Sharing the kinetic energy among the terms of the potential 10 ln r + r^(3/2) + r⁶

In the continuum in three dimensions, H = −∇² + V(r) (ħ = 1, mass ½), with V(r) = 10 ln r + r^(3/2) + r⁶. Bound the lowest level E for ℓ = 1, ℓ = 3 and ℓ = 5 by splitting H into three one-term problems. Errors, in brackets, are relative to the kinetic energy.

Bounds are rounded outwards (lower ones down, upper ones up), and the scaled levels ε are rounded down. Errors come from the printed numbers.

Give each term a share x of T = −∇². The lowest level of a sum is at least the sum of the lowest levels, which by scaling are 10[ε − ½ ln(10/x)] for 10 ln r, x^(3/7) ε for r^(3/2) and x^(3/4) ε for r⁶. Each ε is the level for coefficients of unit size. It depends on λ, where the centrifugal term is (λ² − ¼)/r². Validated node counts bound ε from below. The best shares make ⟨T⟩ equal in the pieces' own ground states. Next, λ²/r² can have its own shares y, so that a piece's kinetic part is proportional to x(−d²/dr² − 1/(4r²)) + yλ²/r², and its own λ is λ√(y/x). The best y make the pieces agree on ⟨1/r²⟩ too. Moments are uncertified, as is a piece's slack, which is its energy in the true state minus its lowest level. Errors are measured from the middle of the true level's interval.

For ℓ = 1, λ = 1.5, and the true level has 7.6351 < E < 7.6352, ⟨T⟩ ≈ 8.53 and ⟨1/r²⟩ ≈ 2.34. With ε = 1.64114, 4.25082 and 8.46549, equal shares give −0.595 + 2.655 + 3.714, or E ≥ 5.77 (22%), and ⟨T⟩ ≈ 15.0, 3.41 and 8.36. Shares 0.5975, 0.0695 and 0.333 give 2.323 + 1.356 + 3.711, or E ≥ 7.39 (2.9%), with ⟨T⟩ ≈ 8.37, 8.36 and 8.36, and ⟨1/r²⟩ ≈ 2.51, 2.28 and 1.99. With both kinds of share:
term | x | y | own λ | ε | level | ⟨1/r²⟩ | share of slack
10 ln r | 0.43 | 0.6852 | 1.8935 | 1.80439 | 2.3111 | 2.35 | 56%
r^(3/2) | 0.071 | 0.0658 | 1.4440 | 4.16719 | 1.3413 | 2.35 | 2%
r⁶ | 0.499 | 0.249 | 1.0596 | 6.5463 | 3.8866 | 2.35 | 42%
This sums to E ≥ 7.539 (1.1%), so y removes 61% of the error. The radial function r exp(−½(r/b)²) has ⟨H⟩ ≈ 2.5/b² + 3.51578 + 10 ln b + 1.91769b^(3/2) + 39.375b⁶. At b = 0.541 that is 8.5417 − 2.6276 + 0.7631 + 0.9872, so E ≤ 7.665 (0.35%).

For ℓ = 3, λ = 3.5, and the true level has 21.2204 < E < 21.2205, ⟨T⟩ ≈ 16.0 and ⟨1/r²⟩ ≈ 0.985. With ε = 2.28414, 7.10007 and 18.9027, equal shares give 5.84 + 4.43 + 8.29, or E ≥ 18.5 (17%), and ⟨T⟩ ≈ 15.0, 5.70 and 18.7. Shares 0.314, 0.0553 and 0.6307 give 5.537 + 2.053 + 13.378, or E ≥ 20.96 (1.6%), with ⟨T⟩ ≈ 15.9, 15.9 and 15.9, and ⟨1/r²⟩ ≈ 1.08, 1.02 and 0.938. With both kinds of share:
term | x | y | own λ | ε | level | ⟨1/r²⟩
10 ln r | 0.15 | 0.366 | 5.4672 | 2.66733 | 5.6748 | 0.987
r^(3/2) | 0.042 | 0.0596 | 4.1693 | 8.00833 | 2.0583 | 0.986
r⁶ | 0.808 | 0.5744 | 2.9510 | 15.7795 | 13.4478 | 0.987
This sums to E ≥ 21.180 (0.25%), so y removes 84% of the error. The radial function r³ exp(−½(r/b)^2.4) has ⟨H⟩ ≈ 6.8974/b² + 4.92724 + 10 ln b + 2.21505b^(3/2) + 41.7955b⁶. At b = 0.657 that is 15.9792 + 0.7265 + 1.1796 + 3.3614, so E ≤ 21.247 (0.17%).

For ℓ = 5, λ = 5.5, and the true level has 35.6596 < E < 35.6597, ⟨T⟩ ≈ 25.5 and ⟨1/r²⟩ ≈ 0.689. With ε = 2.67263, 9.76623 and 31.7192, equal shares give 9.72 + 6.10 + 13.91, or E ≥ 29.7 (23%), and ⟨T⟩ ≈ 15.0, 7.84 and 31.3. Shares 0.196, 0.0424 and 0.7616 give 7.065 + 2.520 + 25.859, or E ≥ 35.44 (0.86%), with ⟨T⟩ ≈ 25.5, 25.5 and 25.5, and ⟨1/r²⟩ ≈ 0.747, 0.719 and 0.675. With both kinds of share:
term | x | y | own λ | ε | level | ⟨1/r²⟩
10 ln r | 0.075 | 0.223 | 9.4838 | 3.1682 | 7.21774 | 0.690
r^(3/2) | 0.027 | 0.0461 | 7.1867 | 11.922 | 2.53557 | 0.689
r⁶ | 0.898 | 0.7309 | 4.9620 | 28.062 | 25.88665 | 0.689
This sums to E ≥ 35.639 (0.081%), so y removes 91% of the error. The radial function r⁵ exp(−½(r/b)^2.5) has ⟨H⟩ ≈ 11.55079/b² + 6.19774 + 10 ln b + 2.6282b^(3/2) + 69.8332b⁶. At b = 0.673 that is 25.5024 + 2.2376 + 1.4510 + 6.4886, so E ≤ 35.680 (0.080%).